Whole electrons as constraints: BrF⁺ as its bond stretches, (9e, 6o)

The bond length is set to r = 1.69, 3.4, 4.2 and 5.4 Å. At each point H is the Coulomb Hamiltonian of 9 electrons in the 6 active orbitals of a ²A₂ CASSCF/cc-pVDZ solution, with 17 inner orbitals (10 a₁, 1 a₂, 3 b₁, 3 b₂) kept full. The orbitals are instead those of ²B₂ at 1.69 Å. This finite model is defined by its integrals in double precision, and its lower bounds say nothing about the continuum.

The active orbitals are rotated to diagonalize their Löwdin population on one side of the bond, A (Br), assigned to A if that exceeds ½, and made natural within each side. At 5.4 Å, A has orbitals 1, 2 and 3 of these (C2v labels):
1 (b₁): Br 4pπ
2 (a₁): Br 4pσ
3 (b₂): Br 4pπ
4 (b₂): F 2pπ
5 (a₁): F 2pσ
6 (b₁): F 2pπ

E(r) is H's lowest doublet eigenvalue, in millihartree (mEh) from −2671.378 hartree, and the stretching energy is E(5.4 Å) − E(1.69 Å). Do the density-matrix lower bounds share out fractions of an electron, and what does it buy to forbid that?

Energy bounds are rounded outwards (lower ones down, upper ones up). The gaps and percentages that follow come from the printed numbers, and are rounded up where marked ≤.

⟨H⟩ is linear in the one- and two-electron density matrices (the moments), so its minimum under conditions that every state obeys is a lower bound, here certified in interval arithmetic. The minimizing moments are called the optimum. With annihilators a, occupations n = a†a and their total N, ⟨B†B⟩ ≥ 0 for any linear combination B of monomials aa (D), a†a† (Q) or a†a (G). For aaa (T1) or a†aa (T2), the three-electron terms cancel in ⟨B†B + BB†⟩ ≥ 0. With S_z = S = 1/2, the sum rules are ⟨X(N↑ − 5)⟩ = ⟨X(N↓ − 4)⟩ = ⟨XS₊⟩ = 0 for X = 1 or a†a.

A count K, meaning a sum of occupations with integer coefficients, has integer eigenvalues, so ⟨(K − j)(K − j − 1)⟩ ≥ 0 for every whole j. This cut is linear in the moments. It says that if ⟨K⟩ has the fractional part f, then K's variance is at least f(1 − f), where G only asks for 0.

Full CI gives a numerically exact trial state Ψ, and a stretching energy of 38.756 mEh. Each lower bound below is followed by its gap to the trial energy, as a share of that. N_A counts the active electrons on A, and is listed by its mean and variance (rounded and uncertified). A ! marks a variance that no state could have.
r | E ≤ | N_A in Ψ | E ≥ by DQG | its N_A | E ≥ by DQG+T1+T2 | its N_A
1.69 Å | −0.327 | 3.907, 0.357 | −1.320 (2.6%) | 3.913, 0.354 | −0.328 (≤ 0.0026%) | 3.907, 0.357
3.4 Å | 36.385 | 4.002, 0.002 | 28.50 (20%) | 4.148, 0.001 ! | 29.63 (17%) | 4.155, 0.002 !
4.2 Å | 37.883 | 4.000, 0.000 | 25.13 (33%) | 4.175, 0.000 ! | 25.87 (31%) | 4.181, 0.000 !
5.4 Å | 38.429 | 4.000, 0.000 | 21.19 (44%) | 4.193, 0.000 ! | 21.80 (43%) | 4.194, 0.000 !
So at 5.4 Å, DQG and DQG+T1+T2 share the charge between the sides as no state or mixture of states could.

At 5.4 Å, Ψ has the leading weights |211221⟩ 1.00 (digits are occupations), and the mean occupations 2.00, 1.00, 1.00, 2.00, 2.00, 1.00. The DQG optimum has 2.00, 1.10, 1.10, 1.42, 2.00, 1.38. A search over coefficients 0 and ±1 now adds, one at a time, cuts that are violated by over 0.001 (n with no arrow counts both spins). Each line describes the optimum under the cuts above it, only the first few are shown, and a sum marked ≈ was taken before rounding.

From DQG, where E ≥ 21.19:
K = N_A = n₁ + n₂ + n₃ has the mean 2.000 + 1.098 + 1.095 ≈ 4.193 and, from its terms' variances and covariances, the variance 0.000 + 0.089 + 0.086 + 2(0.000 + 0.000 − 0.087) ≈ 0.000, below 0.193×0.807 = 0.156 (in Ψ, 4.000 and 0.000). Imposing ⟨(K − 4)(K − 5)⟩ ≥ 0 gives E ≥ 38.428, with 99.99% of the gap closed.

From DQG+T1+T2, where E ≥ 21.80:
K = N_A = n₁ + n₂ + n₃ has the mean 4.194 and the variance 0.000, below 0.194×0.806 = 0.156 (in Ψ, 4.000 and 0.000). Imposing ⟨(K − 4)(K − 5)⟩ ≥ 0 gives E ≥ 38.428, with 99.99% of the gap closed.

At 3.4 Å, the orbitals are 1 [Br 4pπ, b₁], 2 [Br 4pσ, a₁], 3 [Br 4pπ, b₂], 4 [F 2pπ, b₂], 5 [F 2pσ, a₁] and 6 [F 2pπ, b₁], with the first 3 on A. Ψ has the leading weights |211221⟩ 0.997, |221211⟩ 0.0016, |121212⟩ 0.00068, |112122⟩ 0.00024, and the mean occupations 2.00, 1.00, 1.00, 2.00, 2.00, 1.00. The DQG optimum has 2.00, 1.08, 1.07, 1.48, 2.00, 1.38.

From DQG, where E ≥ 28.50:
K = N_A = n₁ + n₂ + n₃ has the mean 1.996 + 1.079 + 1.073 ≈ 4.148 and, from its terms' variances and covariances, the variance 0.004 + 0.073 + 0.068 + 2(−0.002 − 0.002 − 0.068) ≈ 0.001, below 0.148×0.852 = 0.126 (in Ψ, 4.002 and 0.002). Imposing ⟨(K − 4)(K − 5)⟩ ≥ 0 gives E ≥ 36.378, with 99.9% of the gap closed.

From DQG+T1+T2, where E ≥ 29.63:
K = N_A = n₁ + n₂ + n₃ has the mean 4.155 and the variance 0.002, below 0.155×0.845 = 0.131 (in Ψ, 4.002 and 0.002). Imposing ⟨(K − 4)(K − 5)⟩ ≥ 0 gives E ≥ 36.383, with 99.97% of the gap closed.

The lower bounds after a few rounds of such cuts, with the share of each gap that the cut for N_A alone closes, and that all of them close (– if the search found none violated by over 0.001, or there was no gap):
r | DQG and cuts | N_A alone | all cuts | DQG+T1+T2 and cuts | N_A alone | all cuts
1.69 Å | −1.320 (2.6%) | – | – | −0.328 (≤ 0.0026%) | – | –
3.4 Å | 36.378 (0.018%) | 99.9% (E ≥ 36.378) | 99.9% | 36.383 (≤ 0.0052%) | 99.97% (E ≥ 36.383) | 99.97%
4.2 Å | 37.882 (≤ 0.0026%) | 99.99% (E ≥ 37.882) | 99.99% | 37.882 (≤ 0.0026%) | 99.99% (E ≥ 37.882) | 99.99%
5.4 Å | 38.428 (≤ 0.0026%) | 99.99% (E ≥ 38.428) | 99.99% | 38.428 (≤ 0.0026%) | 99.99% (E ≥ 38.428) | 99.99%

At 5.4 Å, DQG with cuts (0.5 s, the whole search included) is tighter than DQG+T1+T2 without (1.2 s). In this orbital space the stretching energy is at least 21.19 − (−0.327) = 21.517 mEh by DQG, and at least 38.428 − (−0.327) = 38.755 by DQG+T1+T2 and cuts.